Which solvable potential comes closest to a Coulomb, logarithmic and linear potential for charmonium?

In the continuum in three dimensions, H = −0.625∇² + V(r), in GeV and GeV⁻¹, for two quarks of mass 1.6, with V(r) = −0.25/r + 0.2 ln r + 0.1r. With n radial nodes, bound the levels (n = 0, ℓ = 3), (n = 1, ℓ = 2), (n = 2, ℓ = 1) and (n = 3, ℓ = 0) by pointwise comparison with solvable potentials. Errors, in brackets, are relative to the kinetic energy.

Bounds are rounded outwards (lower ones down, upper ones up). Errors and the gap come from the printed numbers.

Let U be V plus the centrifugal term. If U − W ≥ c everywhere, min–max puts each level above c plus W's level, and U − W ≤ c puts it below. Each c is proved in interval arithmetic, for rounded parameters. Only some of the forms tried are listed. On each side the last is the best, leaving aside any that barely improves on a simpler one. Errors are measured from the middle of the node count's interval.

For n = 0, ℓ = 3, U = −0.25/r + 0.2 ln r + 0.1r + 7.5/r², and a validated node count gives 1.22947 < E < 1.22948, with a kinetic energy near 0.398.
- The Coulomb form, W = 0.625[s(s − 1)/r² − b/r], has the level 0.625[−b²/(2n + 2s)²]. With s = 4 and b = 6.28: W = 7.5/r² − 3.925/r and U − W ≥ 1.5563, tightest at r ≈ 5.1. Adding 0.625[−(6.28/8)²] ≈ −0.3851 gives E ≥ 1.171 (15%).
- The Pöschl–Teller form, W = 0.625[α²s(s − 1)/sinh²(αr) − α²b(b + 1) sech²(αr)], has the level 0.625[−α²(b − s − 2n)²] if b > s + 2n. With α = 0.11, s = 3.59 and b = 13.5: W = 0.07031688125/sinh²(0.11r) − 1.480359375 sech²(0.11r) and U − W ≥ 1.96957, tightest at r ≈ 3.9 and 6.8. Adding 0.625[−(0.11·9.91)²] ≈ −0.74270 gives E ≥ 1.2268 (0.67%).
- From below, the search found no gain from moving s away from 4 in the Coulomb form.
- The oscillator form, W = 0.625[s(s − 1)/r² + b²r²], has the level 0.625[b(4n + 2s + 1)]. With s = 4 and b = 0.143: W = 7.5/r² + 0.012780625r² and U − W ≤ 0.4592, tightest at r ≈ 5.6. Adding 0.625[0.143·9] ≈ 0.8044 gives E ≤ 1.264 (8.7%).
- The trigonometric Rosen–Morse form, W = 0.625[s(s − 1)α²/sin²(αr) − bα cot(αr)], has the level 0.625[−b²/(2n + 2s)² + α²(n + s)²] inside a wall at π/α. With α = 0.18, s = 4.87 and b = 6.29: W = 0.381649725/sin²(0.18r) − 0.707625 cot(0.18r) and U − W ≤ 1.01312, tightest at r ≈ 3.8 and 6.6. Adding 0.625[0.8766² − (6.29/9.74)²] ≈ 0.21961 gives E ≤ 1.2328 (0.84%).
- From above, the search found no gain from moving s away from 4 in the oscillator form.
The gap is 1.5%. This is how far the two best curves lie from U:
r | 2.8 | 4 | 5.4 | 7 | 8.7
probability inside r | 2% | 15% | 50% | 85% | 98%
Pöschl–Teller, below | 0.01382 | 0.00036 | 0.00137 | 0.00006 | 0.00964
trigonometric Rosen–Morse, above | 0.01319 | 0.00059 | 0.00143 | 0.00032 | 0.01837

For n = 1, ℓ = 2, U = −0.25/r + 0.2 ln r + 0.1r + 3.75/r², and a validated node count gives 1.34533 < E < 1.34534, with a kinetic energy near 0.434.
- Coulomb, with s = 3 and b = 6.24: W = 3.75/r² − 3.9/r and U − W ≥ 1.5515, tightest at r ≈ 5.1. Adding 0.625[−(6.24/8)²] ≈ −0.3803 gives E ≥ 1.171 (40%).
- Pöschl–Teller, with α = 0.12, s = 2.67 and b = 12.5: W = 0.0401301/sinh²(0.12r) − 1.51875 sech²(0.12r) and U − W ≥ 1.88767, tightest at r ≈ 7.6. Adding 0.625[−(0.12·7.83)²] ≈ −0.55178 gives E ≥ 1.3358 (2.2%).
- Oscillator, with s = 3 and b = 0.129: W = 3.75/r² + 0.010400625r² and U − W ≤ 0.5466, tightest at r ≈ 6.6. Adding 0.625[0.129·11] ≈ 0.8869 gives E ≤ 1.434 (20%).
- Trigonometric Rosen–Morse, with α = 0.19, s = 3.81 and b = 5.44: W = 0.24155638125/sin²(0.19r) − 0.646 cot(0.19r) and U − W ≤ 1.0348, tightest at r ≈ 2.6 and 7.7. Adding 0.625[0.9139² − (5.44/9.62)²] ≈ 0.3221 gives E ≤ 1.357 (2.7%).

For n = 2, ℓ = 1, U = −0.25/r + 0.2 ln r + 0.1r + 1.25/r², and a validated node count gives 1.4595 < E < 1.4596, with a kinetic energy near 0.470.
- Coulomb, with s = 2 and b = 6.28: W = 1.25/r² − 3.925/r and U − W ≥ 1.5563, tightest at r ≈ 5.1. Adding 0.625[−(6.28/8)²] ≈ −0.3851 gives E ≥ 1.171 (61%).
- Pöschl–Teller, with α = 0.12, s = 1.65 and b = 13.2: W = 0.0096525/sinh²(0.12r) − 1.68696 sech²(0.12r) and U − W ≥ 1.9462, tightest at r ≈ 8.7. Adding 0.625[−(0.12·7.55)²] ≈ −0.5130 gives E ≥ 1.433 (5.6%).
- Oscillator, with s = 2 and b = 0.119: W = 1.25/r² + 0.008850625r² and U − W ≤ 0.6219, tightest at r ≈ 7.4. Adding 0.625[0.119·13] ≈ 0.9669 gives E ≤ 1.589 (28%).
- Trigonometric Rosen–Morse, with α = 0.19, s = 2.93 and b = 5.09: W = 0.12758868125/sin²(0.19r) − 0.6044375 cot(0.19r) and U − W ≤ 1.1125, tightest at r ≈ 2.0 and 8.9. Adding 0.625[0.9367² − (5.09/9.86)²] ≈ 0.3818 gives E ≤ 1.495 (7.5%).

For n = 3, ℓ = 0, U = −0.25/r + 0.2 ln r + 0.1r, and a validated node count gives 1.5696 < E < 1.5697, with a kinetic energy near 0.508.
- Pöschl–Teller, with α = 0.15, s = 0.73 and b = 11.1: W = −0.00277171875/sinh²(0.15r) − 1.888734375 sech²(0.15r) and U − W ≥ 1.7551, tightest at r ≈ 0.63 and 8.7. Adding 0.625[−(0.15·4.37)²] ≈ −0.2686 gives E ≥ 1.486 (16%).
- Oscillator, with s = 1 and b = 0.112: W = 0.00784r² and U − W ≤ 0.6832, tightest at r ≈ 8.2. Adding 0.625[0.112·15] ≈ 1.0500 gives E ≤ 1.734 (32%).
- Trigonometric Rosen–Morse, with α = 0.2, s = 1.96 and b = 3.98: W = 0.04704/sin²(0.2r) − 0.4975 cot(0.2r) and U − W ≤ 1.1521, tightest at r ≈ 1.2 and 9.7. Adding 0.625[0.992² − (3.98/9.92)²] ≈ 0.5144 gives E ≤ 1.667 (19%).

By these comparisons, the step from (n = 0, ℓ = 3) up to (n = 1, ℓ = 2) is between 0.103 and 0.131, which proves their order.